How a Zeeman field on C2 polarizes the rest of 2-borylaniline

2-Borylaniline, C₆H₈BN, is the planar ring C(NH₂)–C(BH₂)–CH–CH–CH–CH, numbered 1 to 6 in that order, with N7 on C1 and B8 on C2. The ring atoms lie on a circle in the yz plane, with z pointing from its centre to C1 and numbers increasing from +z towards +y, and outside bonds are radial (120° angles within substituents). It has C1–C2 = 1.45, C2–C3 = 1.42, C3–C4 = 1.39, C4–C5 = 1.40, C5–C6 = 1.39, C6–C1 = 1.41, C1–N7 = 1.36, C2–B8 = 1.53, N–H = 1.01, B–H = 1.19 and C–H = 1.09 Å. Ĥ is the Coulomb Hamiltonian of 8 π electrons (48 more are frozen) in 8 orbitals: π₁² π₂² π₃² π₄² of Hartree–Fock (RHF) in cc-pVDZ, and the 4 virtual π combinations closest to the STO-3G space. Its rounded integrals define a finite-basis problem, not the continuum one. Energies are in Eh, with totals counted from E(RHF) = −311.014 Eh. The Fock levels are π₁ −0.534 (34% on N7), π₂ −0.445 (36% on N7), π₃ −0.342 (28% on C2), π₄ −0.284 (29% on C4), π₅ 0.162 (44% on B8), π₆ 0.262 (31% on C1), π₇ 0.319 (39% on B8) and π₈ 0.485 (21% on C2). Percentages are uncertified weights of orbitals on atoms and, below, of vectors in excitations i → a of the RHF determinant (only the largest are listed).

ψ is the lowest of 1764 ¹A′ states (in Cs), with energy E₀. Let O_b be the π spin S_z on atom b, in Löwdin-orthogonalized projections of the valence STO-3G functions. Adding −εO_a to Ĥ, where a is C2, changes ⟨O_b⟩ by εR_b to first order. Bound R_b, first when b is C4. Bounds are rounded outwards. Widths are taken from the printed bounds; other table entries, intermediate steps and diagnostics use unrounded values.

As an exception, the self-response's ratio to the uncoupled one comes from the printed numbers. Its range is rounded outwards.

R_b = 2⟨f|K⁻¹|g⟩, where K = Ĥ − E₀, and f and g are O_aψ and O_bψ, both triplets. An untimed diagonalization, then verified, supplies ψ and the gap in K ⪰ Δ for each symmetry in which f has a part:
symmetry | states | lowest state | Δ | f consists of | ‖f‖ | ‖g‖ | ⟨f, g⟩
³A′ | 2352 | 33% π₄ → π₅ | 0.181 | 21% π₃ → π₈ and 18% π₃ → π₇ | 0.3845 | 0.3937 | 0.0106

For any x and y, with residuals r = f − Kx and s = g − Ky, J = ⟨f, y⟩ + ⟨x, s⟩ is off by ⟨r|K⁻¹|s⟩. As ‖2K⁻¹ − 1/Δ‖ ≤ 1/Δ, R_b lies in 2J + (⟨r, s⟩ ± ‖r‖‖s‖)/Δ (Barnsley–Robinson). With x = y = 0 this is (0.01057 ± 0.3845×0.3937)/0.181 ≈ [−0.78, 0.90]. Taking x = f/ω, with f's mean excitation energy ω = 0.355, and y likewise, gives 0.1360 + (0.007803 ± 0.1509×0.1568)/0.181 ≈ [0.04, 0.31]. Later rows make J stationary in larger spaces: the span of O_cψ over all atoms c, or excitations of the determinant. Widths are relative to the uncertified R_b = 0.198.
x and y | dimension | ms | 2J | centre shift | ± | R_b | relative width | R_a
x = y = 0 | 0 | 35 | 0 | 0.058 | 0.836 | [−0.78, 0.90] | 848% | [0.00, 1.64]
x ∝ f, y ∝ g | 1 | 45 | 0.136 | 0.043 | 0.131 | [0.04, 0.31] | 136% | [0.83, 1.09]
span of all O_cψ | 7 | 43 | 0.149 | 0.072 | 0.125 | [0.09, 0.35] | 131% | [0.89, 1.13]
singles | 16 | 72 | 0.146 | 0.135 | 0.569 | [−0.29, 0.86] | 581% | [0.72, 1.77]
up to doubles | 172 | 120 | 0.124 | 0.167 | 0.5 | [−0.21, 0.80] | 510% | [0.80, 1.72]
up to triples | 748 | 170 | 0.1966 | 0.0089 | 0.0467 | [0.158, 0.253] | 48% | [0.960, 1.048]
up to quadruples | 1604 | 210 | 0.196 | 0.0113 | 0.0197 | [0.187, 0.228] | 21% | [0.966, 1.003]
up to quintuples | 2180 | 360 | 0.198115 | 0.000038 | 0.000124 | [0.19802, 0.19828] | 0.13% | [0.96961, 0.96990]

The 7 vectors made from the correlated ψ give an interval 3.9 times narrower than the 172 excitations of the determinant.

For all atoms, beside the uncertified sum over uncoupled RHF orbitals:
b | bonds from C2 | ⟨f, g⟩ | uncoupled | x ∝ f, y ∝ g | span of all O_cψ | up to quintuples | first of all the trial spaces to fix the sign
C2 | 0 | 0.1479 | 0.341 | [0.83, 1.09] | [0.89, 1.13] | [0.96961, 0.96990] | x ∝ f, y ∝ g
C1 | 1 | −0.0528 | −0.095 | [−0.53, −0.25] | [−0.56, −0.32] | [−0.40781, −0.40753] | x ∝ f, y ∝ g
C3 | 1 | −0.0632 | −0.118 | [−0.64, −0.35] | [−0.67, −0.39] | [−0.49547, −0.49519] | x ∝ f, y ∝ g
B8 | 1 | −0.0251 | −0.053 | [−0.11, 0.01] | [−0.054, 0.022] | [−0.02144, −0.02118] | up to quadruples
C4 | 2 | 0.0106 | 0.001 | [0.04, 0.31] | [0.09, 0.35] | [0.19802, 0.19828] | x ∝ f, y ∝ g
C6 | 2 | 0.0096 | −0.001 | [0.01, 0.30] | [0.06, 0.33] | [0.17422, 0.17451] | x ∝ f, y ∝ g
N7 | 2 | −0.0069 | −0.021 | [−0.13, −0.01] | [−0.135, −0.047] | [−0.08750, −0.08728] | x ∝ f, y ∝ g
C5 | 3 | −0.0199 | −0.055 | [−0.44, −0.16] | [−0.49, −0.22] | [−0.33070, −0.33044] | x ∝ f, y ∝ g

Alternation of the sign with the number of bonds provably fails at N7. By the best bounds on R_a, the self-response is 2.84 to 2.85 times the uncoupled one.